Bottom of the lowest band, from local energies, in a tetragonal lattice with space group P4₁22

A particle in the infinite continuum has H = −∇² + V, where

V = −0.1 C₁ − 0.1 C₂
C₁ = cos x + cos y
C₂ = sin x sin z − sin y cos z

The coordinates are the phases bᵢ·r of the cell's reciprocal basis, so ∇² = ∂x² + ∂y² + 0.75∂z², with energies in units of ħ²b₁²/2m. Reciprocal vectors G = (h, j, l) have integer entries, and |G|² = h² + j² + 0.75l². Bound the least energy E₀, which is measured from V's mean.

Bounds are rounded outwards (lower ones down, upper ones up). Percentages come from the printed numbers.

Term by term V ≥ −(0.1×2 + 0.1×2) = −0.4, and subdividing the cell proves V ≥ v = −0.245. To improve on E₀ ≥ −0.245, write H = (∇ + ∇S)†·(∇ + ∇S) + ε, with S real and periodic. Here ε = V + ∇²S − |∇S|² is the local energy of exp(−S). The first term is nonnegative and annihilates exp(−S), so min ε ≤ E₀ ≤ max ε (Barta).

Build S from C₁ and C₂. Each symmetrized wave C below has −∇²C = tC, so its coefficient in ∇Cᵢ·∇Cⱼ is that in CᵢCⱼ times (tᵢ + tⱼ − t)/2.

wave | t | size at most
C₁ | 1 | 2
C₂ | 1.75 | 2
C₃ = cos x cos y | 2 | 1
C₄ = cos x sin y cos z − sin x cos y sin z | 2.75 | 2
C₅ = cos 2x + cos 2y | 4 | 2
C₆ = sin 2x sin z − sin 2y cos z | 4.75 | 2
C₇ = sin x sin y sin 2z | 5 | 1
C₈ = cos 2x cos 2z − cos 2y cos 2z | 7 | 2

C₁² = 1 + 2 C₃ + (1/2) C₅, so |∇C₁|² = 1 − (1/2) C₅
C₁C₂ = −C₄ + (1/2) C₆, so ∇C₁·∇C₂ = −(1/2) C₆
C₂² = 1/2 − (1/4) C₅ − C₇ + (1/4) C₈, so |∇C₂|² = 7/8 + (1/16) C₅ + (3/4) C₇ − (7/16) C₈

For S = s₁C₁ + s₂C₂, ε has mean −s₁² − 0.875 s₂², and its terms include C₁ times −0.1 − s₁ and C₂ times −0.1 − 1.75 s₂.

The coefficients −0.1 and −2/35 would make ∇²S cancel V. Tuned for a term-by-term estimate, S = −0.1 C₁ − 0.057 C₂ gives
ε = −0.012842875 − 0.00025 C₂ + 0.0047969375 C₅ + 0.0057 C₆ − 0.00243675 C₇ + 0.0014214375 C₈.
The waves add up to at most 0.02678 in size, so E₀ ≥ −0.0397.

Tuned for the true minimum, S = −0.095 C₁ − 0.055 C₂ gives
ε = −0.011671875 − 0.005 C₁ − 0.00375 C₂ + 0.0043234375 C₅ + 0.005225 C₆ − 0.00226875 C₇ + 0.0013234375 C₈.
At (π/2, π/2, π), ε ≈ −0.0241, and subdivision proves −0.0264 ≤ ε ≤ 0.012 everywhere.

Since min ε is concave in S, it can be maximized numerically, and then proved by subdivision. The listed waves join S in order of their terms' sizes in the last ε above. The shortfall is measured from the upper end of −0.01279141 ≤ E₀ ≤ −0.01279140, which Ritz's method and a Schur complement give in 642 fully symmetric functions (the ground state is positive, so it has that symmetry).

waves in S | rounded coefficients of C₁, C₂ | E₀ ≥ | relative shortfall | time
C₁ and C₂ | −0.095, −0.055 | −0.0264 | 106% | 61 ms
+ C₅, C₆ | −0.100, −0.057 | −0.0159 | 24% | 0.1 s
+ C₃, C₄, C₇, C₈ | −0.100, −0.057 | −0.01348 | 5.4% | 0.3 s
+ 8 more from the previous row's ε | −0.100, −0.057 | −0.012833 | 0.33% | 1.1 s
+ 16 more from the previous row's ε | −0.100, −0.057 | −0.0127941 | 0.021% | 1.1 s

Add one wave to C₁ and C₂ and optimize again. C₃ with a rounded coefficient of 0.0052 gives E₀ ≥ −0.0257 (removing 5.1% of the shortfall), C₄ with 0.0015 gives −0.0250 (10%), C₅ with 0.0012 gives −0.0217 (35%), C₆ with 0.0011 gives −0.0241 (17%) and C₇ with −0.00046 gives −0.0248 (12%). C₈ removes little or nothing.

Second-order perturbation theory gives −0.1²×1/1 − 0.1²×(1/2)/1.75 ≈ −0.012857, which is provably too low, by about 0.51% of |E₀|.